Consistent marginals for the Kitaev–Heisenberg chain

Each cell n ∈ ℤ has two spins ½, with Pauli matrices (Xₙ, Yₙ, Zₙ) and (X′ₙ, Y′ₙ, Z′ₙ), and

H = Σₙ [2 (XₙX′ₙ + Y′ₙYₙ₊₁) + YₙY′ₙ + ZₙZ′ₙ + X′ₙXₙ₊₁ + Z′ₙZₙ₊₁].

Bound the ground-state energy per cell, e, by requiring a cluster's density matrix to look translation invariant.

Gaps and percentages come from the printed, rounded numbers, unless stated otherwise.

On the consecutive sites 1, 1′, 2, 2′, 3 (written 1…3), sharing each term equally among its copies gives

K = X₁X′₁ + X₂X′₂ + Y′₁Y₂ + Y′₂Y₃ + (1/2) (Y₁Y′₁ + Y₂Y′₂ + Z₁Z′₁ + Z₂Z′₂ + X′₁X₂ + X′₂X₃ + Z′₁Z₂ + Z′₂Z₃),

whose translates add up to H. The sectors of K begin at −5.168 for even parity of the number of steps down from all spins up and −5.168 for odd. So e ≥ −5.168 (bounds are verified and rounded outwards). Averaged over translations, the true state has the same reduced density matrix (marginal) on sites 1, 1′, 2 and on 2, 2′, 3, and minimizing ⟨K⟩ under that condition raises the bound to −5.012. To see what matters, each row below requires one more operator to have the same mean on all its copies in the cluster. Each was picked for its gain and simplicity, from up to 13 tried at that step.

operator | copies' means in the previous optimal density matrix | e ≥ | part of the full gain so far | lost if only this row is dropped (from unrounded values)
XₙX′ₙ | −0.79, −0.54 | −5.084 | 54% | 10%
X′ₙXₙ₊₁ | −0.57, −0.78 | −5.041 | 81% | 5%
Y′ₙYₙ₊₁ | −0.620, −0.696 | −5.026 | 91% | 10%
YₙY′ₙ | −0.695, −0.620 | −5.016 | 97% | 4%
ZₙZ′ₙ | −0.584, −0.557 | −5.015 | 98% | 0.9%

The multipliers of these conditions add terms that cancel between translates. Rounded, they give the certificate

K′ = 0.5 X₁X′₁ + 1.5 X₂X′₂ + 1.5 Y′₁Y₂ + 0.5 Y′₂Y₃ + 0.25 Y₁Y′₁ + 0.75 Y₂Y′₂ + 0.5 Z₁Z′₁ + 0.5 Z₂Z′₂ + 0.75 X′₁X₂ + 0.25 X′₂X₃ + 0.5 Z′₁Z₂ + 0.5 Z′₂Z₃.

The sectors of K′ begin at −5.020 for even parity and −5.020 for odd. So e ≥ −5.020. The last row's −5.015 uses the multipliers before rounding, and the full −5.012 uses all the conditions, in separate certificates.

Matrix-product states of bond dimension χ give e ≤ −4.619 (χ = 2), −4.739 (χ = 4), −4.755 (χ = 8), −4.757 (χ = 16) and −4.758 (χ = 32). The best product state found has −3.000, so the correlation energy is about 1.758. The table's three lower bounds impose no condition, equal means for the terms of H, and equal marginals. The gap from the third to −4.758 is given relative to the correlation energy.

best cluster tried of each length | states | no condition | terms of H | marginals | gap | time
1, 1′, 2 | 8 | −5.359 | −5.359 | −5.359 | 34% | 0.02 s
1…2′ | 16 | −5.359 | −5.359 | −5.359 | 34% | 0.02 s
1…3 | 32 | −5.168 | −5.012 | −5.012 | 14% | 0.02 s
1…3′ | 64 | −5.120 | −5.012 | −5.012 | 14% | 0.03 s
1…4 | 128 | −5.070 | −4.899 | −4.898 | 8.0% | 0.09 s
1…4′ | 256 | −5.024 | −4.899 | −4.898 | 8.0% | 0.7 s

Hence −4.898 ≤ e ≤ −4.758. The lower bound comes from the marginals on sites 1…4, by a separate certificate that is not printed. On sites 1…4′, operators outside H close 0.7% of the gap left at −4.899.

uncertified mean | optimum on 5 spins | on 8 | trial state
XₙX′ₙ | −0.647 | −0.633 | −0.618
Y′ₙYₙ₊₁ | −0.647 | −0.633 | −0.616
YₙY′ₙ | −0.647 | −0.633 | −0.616
ZₙZ′ₙ | −0.565 | −0.549 | −0.531
X′ₙXₙ₊₁ | −0.647 | −0.633 | −0.614
Z′ₙZₙ₊₁ | −0.565 | −0.549 | −0.530

The optimum has entropy 1.00 bits on sites 1…3 but 1.38 on 1, 1′, 2, a drop that no translation-invariant state can have. On 1…4′ the drop is 1.3 bits.

With coefficient g on O = ZₙZ′ₙ + Z′ₙZₙ₊₁, equal marginals within sites 1…4 and freshly optimized trial states with χ ≤ 16 give:

g | e ≥ | e ≤ | product state | gap | ⟨O⟩ at the optimum | in the trial state
0.25 | −4.142 | −4.030 | −3.000 | 11% | −0.918 | −0.877
0.5 | −4.379 | −4.257 | −3.000 | 9.7% | −0.979 | −0.940
1 | −4.898 | −4.757 | −3.000 | 8.0% | −1.099 | −1.061
1.5 | −5.477 | −5.318 | −3.000 | 6.9% | −1.217 | −1.182
2 | −6.115 | −5.942 | −4.000 | 8.9% | −1.334 | −1.319